A particle in a floor plan of six rectangles

A B · ·
C D E F

The columns are 1, 1, 2 and 3 wide, and the rows, from the top, 3 and 1 high. Bound the lowest eigenvalue λ of the continuum −∇² in the lettered region, with ψ = 0 on its walls. How much does λ rise when one rectangle is removed?

Bounds, including those on each rise, are rounded outwards (lower ones down, upper ones up). Gaps and rises come from the printed bounds.

Enlarging the region lowers λ, so the enclosing 7×4 box gives λ ≥ π²(1/49 + 1/16) ≥ 0.8182. Rounding it into a disc of the same area 13 also lowers it (Faber–Krahn), so λ ≥ 2.4048²π/13 ≥ 1.397. Along a wall-to-wall chord of length ℓ, the kinetic energy is at least π²/ℓ² per unit probability. Summed over the axis-parallel chords through a point, 1/ℓ² is 1/49 + 1/16 = 65/784 in C and D; 1/16 + 1/4 = 5/16 in A and B; 1/49 + 1 = 50/49 in E and F. So λ ≥ 65π²/784 ≥ 0.8182.

The inscribed 2×4 rectangle ABCD gives λ ≤ 5π²/16 ≤ 3.085. A better trial state mixes the normalized ground states of two rectangles, each extended by zero: u₁ on ABCD (2×4, level 3.085) and u₂ on CDEF (7×1, level 10.08). Where they overlap, (∫uᵢuⱼ, ∫∇uᵢ·∇uⱼ) is (0.0695, 0.0570) for u₁u₂. These are rounded to the safe side, and ψ = 50u₁ + u₂ has ∫ψ² ≥ 2507.95 and ∫|∇ψ|² ≤ 7728.28, so λ ≤ 3.082.

Hersch's method gives each shared edge its own number p, and adds p∫ψ² over that edge to the energy on one side and −p∫ψ² on the other, which changes nothing in total. Each rectangle then separates into intervals with these Robin coefficients at their ends (∞ at walls), and λ is at least the lowest rectangle's level. The table gives each interval's two coefficients and its ground state, with rounded constants and coordinates measured within the rectangle, and adds up the exact levels, each rounded down.

rectangle | x ends: ground state | y ends: ground state | level ≥
A | (∞, −0.02): sin(1.56x) | (0.7, ∞): sin(0.770(3−y)) | 2.427 + 0.592 = 3.019
B | (0.02, ∞): sin(1.58(1−x)) | (0.45, ∞): sin(0.712(3−y)) | 2.507 + 0.506 = 3.013
C | (∞, −0.14): sin(1.48x) | (∞, −0.7): sin(0.921y) | 2.179 + 0.847 = 3.026
D | (0.14, 2.61): sin(1.24(1−x) + 0.44) | (∞, −0.45): sin(1.22y) | 1.537 + 1.479 = 3.016
E | (−2.61, 2.61): exp(−2.61x) | (∞, ∞): sin(πy) | −6.813 + 9.869 = 3.056
F | (−2.61, ∞): sinh(2.61(3−x)) | (∞, ∞): sin(πy) | −6.813 + 9.869 = 3.056

Hence λ ≥ 3.013, set by B. Subdividing tightens this. Each row below uses the optimal p on its grid for the lower bound, and Rayleigh–Ritz with piecewise biquadratic functions for the upper one. Graded parts grow as 1:3:5:… from both ends.

parts per side | numbers p | functions | lower | upper | gap/upper | time
1 | 6 | 13 | 3.017 | 3.080 | 2.0% | 6 ms
2 equal | 36 | 73 | 3.028 | 3.053 | 0.82% | 10 ms
4 equal | 168 | 337 | 3.037 | 3.049 | 0.39% | 30 ms
8 equal | 720 | 1441 | 3.0429 | 3.0480 | 0.17% | 70 ms
8 graded | 720 | 1441 | 3.0453 | 3.0475 | 0.072% | 70 ms
16 graded | 2976 | 5953 | 3.04675 | 3.04736 | 0.020% | 0.4 s

The certificate's 3.013 closes 98% of the gap between Faber–Krahn's 1.397 and the upper bound 3.04736.

Removing a rectangle can only raise λ. The same method encloses the new level, here for five of the rectangles, favouring the well-occupied ones, beside the (uncertified) probability that each held before. Rises are measured from [3.04675, 3.04736].

removed | probability | lower | upper | rise
A | 44% | 7.962 | 7.998 | 161% to 163%
B | 45% | 9.150 | 9.177 | 200% to 202%
C | 4.9% | 3.491 | 3.494 | 14% to 15%
D, which cuts off EF | 6.0% | 3.495 | 3.499 | 14% to 15%
F | <0.1% | 3.046 | 3.048 | at most 0.042%